Periodic minorants for the fluxonium potential φ² + cos φ + 0.1 cos 2φ

A Josephson junction shunted by an inductor, at half a flux quantum, has H = 4n² + V in units of its charging energy, with V = φ² + cos φ + 0.1 cos 2φ. Here n = −i d/dφ, and φ runs over the whole line. Bound the two lowest levels, E₀ and E₁.

Bounds, including those on π² and E₁ − E₀, are rounded outwards (lower ones down, upper ones up). Gaps come from the printed numbers.

Replacing the cosines by −1.1 leaves an oscillator of frequency 4, so E₀ ≥ 0.90 and E₁ ≥ 4.90. To do better, take a whole number M, put z = cos(φ/M), and keep the first J of the positive terms in φ² = M²[2(1 − z) + (1/3)(1 − z)² + (4/45)(1 − z)³ + …], for |φ| ≤ πM. Neumann cuts at ±πM only lower the levels, so in each parity the lesser of the inner level and the least V outside is a lower bound. With M = 2, V > 38.1 outside, as π² > 9.8, and J = 1 gives V ≥ 0.8z⁴ + 1.2z² − 8z + 7.1 inside. The inner problem's lowest even and odd states ψ have the sign of a factor G, so μₜ = ∫zᵗGψ dφ are moments of a positive measure (Handy and Bessis). Write (H − E)Gh(z) = GR, with primes for d/dz. Then ∫GRψ dφ = 0 is their recursion.
For E₀, with G = 1 and μ₀ = 1:
  R = (z² − 1)h″ + zh′ + (0.8z⁴ + 1.2z² − 8z + 7.1 − E)h
  0.8μₜ₊₄ + 1.2μₜ₊₂ − 8μₜ₊₁ + [0.1(10t² + 71) − E]μₜ − t(t − 1)μₜ₋₂ = 0
  μ₄ = −8.875 + 1.25E + 10μ₁ − 1.5μ₂
  μ₅ = −10.125μ₁ + 1.25Eμ₁ + 10μ₂ − 1.5μ₃
  μ₆ = (253 − 30E − 240μ₁ − 186μ₂ + 20Eμ₂ + 160μ₃)/16
At E = 2.34,
  h = z² + 0.5z + 0.47
  h′ = 2z + 0.5
  h″ = 2
  R = 0.8z⁶ + 0.4z⁵ + 1.576z⁴ − 7.4z³ + 5.324z² − 0.88z + 0.2372
R is positive for −1 < z < 1, with minimum 0.043 at z ≈ 0.954. As h > 0 too, the local energy E + R/h exceeds E, and E₀ > 2.34 (Barta).
For E₁, with G = sin(φ/4) and μ₀ = 1:
  R = (z² − 1)h″ + (2z + 1)h′ + (0.8z⁴ + 1.2z² − 8z + 7.35 − E)h
  0.8μₜ₊₄ + 1.2μₜ₊₂ − 8μₜ₊₁ + [0.05(20t² + 20t + 147) − E]μₜ + tμₜ₋₁ − t(t − 1)μₜ₋₂ = 0
  μ₄ = (−147 + 20E + 160μ₁ − 24μ₂)/16
  μ₅ = (−20 − 187μ₁ + 20Eμ₁ + 160μ₂ − 24μ₃)/16
  μ₆ = (521 − 60E − 560μ₁ − 462μ₂ + 40Eμ₂ + 320μ₃)/32
At E = 5.45,
  h = z⁴ + 100z³ + 270z² + 294z + 132
  h′ = 4z³ + 300z² + 540z + 294
  h″ = 12z² + 600z + 540
  R = 0.8z⁸ + 80z⁷ + 217.2z⁶ + 347.2z⁵ − 348.5z⁴ − 413.2z³ + 227.4z² + 30.6z + 4.8
R is positive for −1 < z < 1, with minimum 2.3 at z ≈ 0.725. Also h > 0, so E₁ > 5.45.

The table has the best bounds found for other M and J too, each with an exactly checked h. Diagonalization guides the choice of M, E and the highest moment, and the times leave out the lower orders run first. The gap is from E₀'s lower bound to its best upper bound, which is given below, relative to E₁ − E₀ ≈ 3.34.

M | J | highest moment in either parity | E₀ ≥ | E₁ ≥ | gap | seconds
2 | 1 | 12 | 2.497 | 5.52 | 0.027 | 0.2
2 | 2 | 12 | 2.573 | 5.847 | 0.0045 | 0.2
3 | 1 | 16 | 2.548 | 5.75 | 0.012 | 0.3
3 | 3 | 20 | 2.58767 | 5.9244 | 1.1×10⁻⁴ | 0.5
4 | 4 | 32 | 2.5880310 | 5.926933 | 2.4×10⁻⁶ | 1
5 | 8 | 32 | 2.588039116 | 5.926989263 | 1.4×10⁻⁸ | 2

For M = 3 and J = 3 the potential is 3.2z⁶ − 4.8z⁴ + 3.2z³ + 7.2z² − 29.4z + 21.7. Moments up to z⁸, z¹², z¹⁶ and z²⁰ give E₀ ≥ 2.35, 2.569, 2.58757 and 2.58767.

From above, a Gaussian of variance v, and φ times it, have the energies
  1/v + v + exp(−0.5v) + 0.1 exp(−2v)
  3/v + 3v + (1 − v) exp(−0.5v) + 0.1(1 − 4v) exp(−2v)

oscillator states of each parity | v | E₀ ≤ | E₁ ≤
1 | 1 | 2.621 | 5.960
4 | 1 | 2.5880423 | 5.927010
12 | 1 | 2.588039163 | 5.926989327
45 | 0.4 | 2.588039164 | 5.926989327

So the best bounds put the transition energy E₁ − E₀ in [3.338950100, 3.338950211].